Stability against breakup of t d p̄ K⁻ μ⁻

Five point charges move in continuous three-dimensional space, with H = Σ pᵢ²/2mᵢ + Σᵢ<ⱼ qᵢqⱼ/rᵢⱼ and ħ = 1. Particles 1 to 5 are t, d, p̄, K⁻, μ⁻, with charges +1, +1, −1, −1, −1 and masses 26.58, 17.75, 8.88, 4.672, 1 in muon masses, so that energies are in muonic hartree. Only Coulomb forces act, and nothing decays. E is the bottom of the spectrum, at zero total momentum. Labels such as 13 name groups of particles. Is there a bound state, and by how much?

All bounds are rounded outwards (lower ones down, upper ones up). Percentages come from the printed numbers and, except the first trial function's, are rounded down.

By the HVZ theorem the continuum starts at the lowest breakup into two fragments. A trial energy proves binding only against lower bounds on those. A fragment with no attraction counts as 0, and a pair with attraction −g/r and ν = 1/mᵢ + 1/mⱼ has −g²/(2ν). Triples are bounded below by a verified local energy (Barta) or by their pairs, and quadruples by a splitting into triples. Upper bounds come from Gaussians or from their own breakups. Rounded outwards:
13 (t p̄): g = 1, ν = 1/26.58 + 1/8.88, energy [−3.3282, −3.3281]
14 (t K⁻): g = 1, ν = 1/26.58 + 1/4.672, energy [−1.9868, −1.9867]
15 (t μ⁻): g = 1, ν = 1/26.58 + 1, energy [−0.4819, −0.4818]
23 (d p̄): g = 1, ν = 1/17.75 + 1/8.88, energy [−2.9595, −2.9594]
24 (d K⁻): g = 1, ν = 1/17.75 + 1/4.672, energy [−1.8493, −1.8492]
25 (d μ⁻): g = 1, ν = 1/17.75 + 1, energy [−0.4734, −0.4733]
123 (t d p̄): [−3.4070, −3.3846], at least 1.6% below its pair 13
124 (t d K⁻): [−2.0868, −2.0782], at least 4.6% below its pair 14
125 (t d μ⁻): [−0.5400, −0.5385], at least 11% below its pair 15
134 (t p̄ K⁻): [−3.3337, −3.3281], not shown to be below its pair 13
135 (t p̄ μ⁻): [−3.3346, −3.3281], not shown to be below its pair 13
145 (t K⁻ μ⁻): [−1.9900, −1.9867], not shown to be below its pair 14
234 (d p̄ K⁻): [−2.9650, −2.9594], not shown to be below its pair 23
235 (d p̄ μ⁻): [−2.9653, −2.9594], not shown to be below its pair 23
245 (d K⁻ μ⁻): [−1.8522, −1.8492], not shown to be below its pair 24
1234 (t d p̄ K⁻): [−6.0701, −5.3103]
1235 (t d p̄ μ⁻): [−4.2187, −3.8652]
1245 (t d K⁻ μ⁻): [−2.9001, −2.5650]
1345 (t p̄ K⁻ μ⁻): [−3.3340, −3.3281]
2345 (d p̄ K⁻ μ⁻): [−2.9647, −2.9594]

The breakups are:
fragments | their charges | energy
1234 + 5 | 0, −1 | [−6.0701, −5.3103]
245 + 13 | −1, 0 | [−5.1804, −5.1773]
135 + 24 | −1, 0 | [−5.1839, −5.1773]
235 + 14 | −1, 0 | [−4.9521, −4.9461]
145 + 23 | −1, 0 | [−4.9495, −4.9461]
1235 + 4 | 0, −1 | [−4.2187, −3.8652]
134 + 25 | −1, 0 | [−3.8071, −3.8014]
234 + 15 | −1, 0 | [−3.4469, −3.4412]
123 + 45 | +1, −2 | [−3.4070, −3.3846]
1345 + 2 | −2, +1 | [−3.3340, −3.3281]
2345 + 1 | −2, +1 | [−2.9647, −2.9594]
1245 + 3 | 0, −1 | [−2.9001, −2.5650]
124 + 35 | +1, −2 | [−2.0868, −2.0782]
125 + 34 | +1, −2 | [−0.5400, −0.5385]
345 + 12 | −3, +2 | 0
The lowest is 1234 + 5.

A first trial function is exp(−Σ aᵢⱼrᵢⱼ²), with a₁₃ = 13, a₁₄ = 0.030, a₁₅ = 0.0018, a₂₃ = 0.067, a₂₄ = 3.8, a₂₅ = 0.0017 and the rest zero. Its kinetic energy is (3/2)Σaν ≈ (3/2)(13 × 0.1502 + 0.030 × 0.2517 + 0.0018 × 1.038 + 0.067 × 0.1690 + 3.8 × 0.2704 + 0.0017 × 1.056) ≈ 4.50. Each ⟨1/r⟩ is √(8/(πΩ)), where Ω is the pair's resistance in a network of conductances aᵢⱼ: Ω₁₂ = 10.28, Ω₁₃ = 0.07680, Ω₁₄ = 10.38, Ω₁₅ = 288.1, Ω₂₃ = 10.25, Ω₂₄ = 0.2617, Ω₂₅ = 288.4, Ω₃₄ = 10.35, Ω₃₅ = 288.2, Ω₄₅ = 288.6. The potential energy is 0.4977 − 5.758 − 0.4953 − 0.09402 − 0.4984 − 3.119 − 0.09397 + 0.4960 + 0.09400 + 0.09393 ≈ −8.88. The total, about −4.38, is 28% short of −6.0701.

Sums of such Gaussians, with every aᵢⱼ locally optimized as a random search adds terms, under a growing cap on their widths, give in ball arithmetic the upper bounds U. Margins are relative, and rounded down.
Gaussians | U | margin below −6.0701 | below −5.3103 (no proof) | seconds
1 | −4.38 | −27.9% | −17.6% | 0.2
4 | −5.07 | −16.5% | −4.53% | 0.9
12 | −5.17 | −14.9% | −2.65% | 2.7
35 | −5.1765 | −14.8% | −2.52% | 5.7
100 | −5.1764 | −14.8% | −2.53% | 12
300 | −5.3123 | −12.5% | 0.0376% | 47

The best U is 0.0020 below the fragments' own upper bound, but two upper bounds prove nothing. Binding stays unproved until 1234 + 5 can be shown to lie above −5.3123. A separate splitting of H into triples gives E ≥ −6.659, so the binding energy is at most 1.35.

In the last trial state (⟨1/r⟩ is rounded so as to raise the energy, and ⟨r⟩ is uncertified):
pairs | qᵢqⱼ | ⟨1/r⟩ | ⟨r⟩ | ⟨r⟩ of the pair alone
12 | +1 | 2.4419 | 0.527 | –
13 | −1 | 5.4107 | 0.301 | 0.225
14 | −1 | 2.8409 | 0.542 | 0.377
15 | −1 | 0.011222 | 113 | 1.56
23 | −1 | 3.7213 | 0.455 | 0.253
24 | −1 | 3.2695 | 0.455 | 0.406
25 | −1 | 0.011222 | 113 | 1.58
34 | +1 | 2.1761 | 0.613 | –
35 | +1 | 0.011223 | 113 | –
45 | +1 | 0.011223 | 113 | –